Lower bounds from spin-reflection positivity for a C₁₂H₁₂ non-Kekulé diradical with one square in the Pariser–Parr–Pople model

The molecule is C₁₂H₁₂, with the SMILES [CH2]C(=C)C=CC=CC1=CC([CH2])=C1. Its 12 carbons, numbered in that order, have one π orbital each, and the 12 bonds are 1–2–3, 4–5–…–11, 2–4, 8–12 and 10–12. The Hamiltonian is H = −t Σ hᵢⱼ + U Σ nᵢ↑nᵢ↓ + Σ Vᵢⱼ(nᵢ − 1)(nⱼ − 1), where hᵢⱼ = Σσ (c†ᵢσ cⱼσ + h.c.) hops along a bond. Here t = 2.4 eV and U = 11.26 eV. The geometry is idealized as flat, with bonds of 1.4 Å, regular rings, radial bonds from the rings and 120° angles in the chains; 1–2–4–5, 2–4–5–6, 4–5–6–7, 5–6–7–8 and 6–7–8–12 are trans. The last sum has each pair of atoms once. At r Å apart, Vᵢⱼ is Ohno's form U/√(1 + (Ur/14.4)²) rounded to 0.01 eV, which at the shortest distances gives 7.59 eV at 1.40 Å, 6.11 eV at 1.98 Å and 5.25 eV at 2.425 Å.

E(M) is the lowest energy of this finite lattice model with 12 π electrons and Sᶻ = M, that is, with total spin at least M. We certify these energies and the spin gap.

Bounds are rounded outwards (lower ones down, upper ones up), unless marked ≈. Differences and percentages come from the printed numbers.

Atoms 1, 3, 4, 6, 8 and 10 form one sublattice, against six in the other, and we start from half the difference, M = 0. Exchange particles and holes for the down spins, with a sign on one sublattice. A state becomes a 924×924 matrix W, indexed by the occupations a of six up electrons and b of six down holes. H acts as L(W) = TW + WT + D∘W, where T is the spinless hopping, ∘ multiplies entries, and D(a, b) = ½Σᵢⱼ Vᵢⱼ(aᵢ − bᵢ)(aⱼ − bⱼ) with Vᵢᵢ = 11.26 eV. Moving one electron from atom 1 to 2 costs D = 11.26 − 7.59 = 3.67 eV. The matrix V has no eigenvalue below 1.85 eV, so the cross term −a·Vb is minus a Gram matrix.

Replacing a Hermitian W by |W| can't raise that term and changes no other, so some lowest state has W₀ ⪰ 0 (Lieb). If W ≻ 0 and L(W) ⪰ eW, then E(0) tr(W₀W) = tr(W₀L(W)) ≥ e tr(W₀W). This matrix form of Barta's bound needs only 924×924 factorizations for 853,776 amplitudes. The Hückel levels are ±5.466, ±4.617, ±3.533, ±2.185, ±0.818 and 0 (twice) eV. W = 1 has L(W) = 2T, so the lowest six give e ≈ 2×(−16.619) = −33.238 eV. The best determinant found gives −22.26054 eV and a converged Lanczos vector −23.57989 eV. Errors below are measured from the latter, as shares of the correlation energy between the two, 1.31935 eV.

The matrix exp(−βT) is a projected spin-density-wave state, and multiplying its entries by exp(−gD), a Jastrow factor, keeps it positive (β and g are in 1/eV). With tr W² = 1 and δ = 10⁻⁷ added to the diagonal, the largest e and the Rayleigh quotient bracket E(0) (a dash is below −100):

β | g = 0 | g = 0.02 | g = 0.05 | g = 0.07 | g = 0.1
0.3 | [−34, −21.8] | [−26.1, −21.5] | [−25.6, −21.0] | [−25.8, −20.4] | [−26.4, −19.5]
0.5 | [–, −22.5] | [−71, −22.80] | [−27.5, −22.91] | [−24.6, −22.80] | [−25.1, −22.3]
0.7 | [–, −22.2] | [–, −22.71] | [−39, −23.15] | [−26.9, −23.25] | [−24.9, −23.11]
1.5 | [–, −21.4] | [–, −22.1] | [−68, −22.93] | [−50, −23.22] | [−38, −23.36]
3 | [–, −21.1] | [–, −21.9] | [−83, −22.74] | [−62, −23.07] | [−47, −23.27]
10 | [–, −21.0] | [–, −21.8] | [–, −22.66] | [–, −23.00] | [–, −23.22]

The best lower bound here, at β = 0.5 and g = 0.07, errs by 77%, and the best upper bound, at β = 1.5 and g = 0.1, by 17%. The latter state's own lower bound is worse than that of W = 1. Lanczos vectors grown from W = 1 needn't be positive, so δ is tuned for their lower bounds.

steps | least eigenvalue of W | δ | E(0) ≥ | error | E(0) ≤ | error
4 | −0.03 | 0.1 | −28.50 | 373% | −19.628 | 300%
8 | −0.006 | 0.03 | −24.95 | 104% | −23.110 | 36%
12 | −0.002 | 0.03 | −26.50 | 221% | −23.477 | 7.8%
16 | −0.001 | 0.01 | −25.96 | 180% | −23.560 | 1.5%
24 | −2×10⁻⁴ | 0.001 | −24.05 | 36% | −23.57902 | 0.066%
32 | −3×10⁻⁵ | 3×10⁻⁴ | −23.648 | 5.2% | −23.57988 | 0.00076%

After 121 Lanczos steps, W's eigenvalues begin 0.625, 0.625, 0.168, 0.168 and 0.148, and six of the 924 are below 10⁻⁷. With δ = 10⁻⁷ it proves −23.57992 ≤ E(0) ≤ −23.57989 eV, in 14 s. Other sectors go the same way.

M | size of W | free electrons | E(M) ≥ | E(M) ≤ | E(M) − E(M − 1)
0 | 924 | −33.238 | −23.5800 | −23.5798 | –
1 | 792 | −33.238 | −23.5481 | −23.5480 | [0.0317, 0.0320]
2 | 495 | −31.602 | −22.4606 | −22.4605 | [1.0874, 1.0876]
3 | 220 | −27.232 | −19.2217 | −19.2216 | [3.2388, 3.2390]
4 | 66 | −20.166 | −14.1033 | −14.1032 | [5.1183, 5.1185]
5 | 12 | −10.932 | −7.7368 | −7.7367 | [6.3664, 6.3666]
6 | 1 | 0.000 | 0.0000 | 0.0000 | [7.7367, 7.7368]

So the ground state is a singlet, and the lowest state of higher spin is 0.0317 to 0.0320 eV above it, against 0.000 eV for free electrons.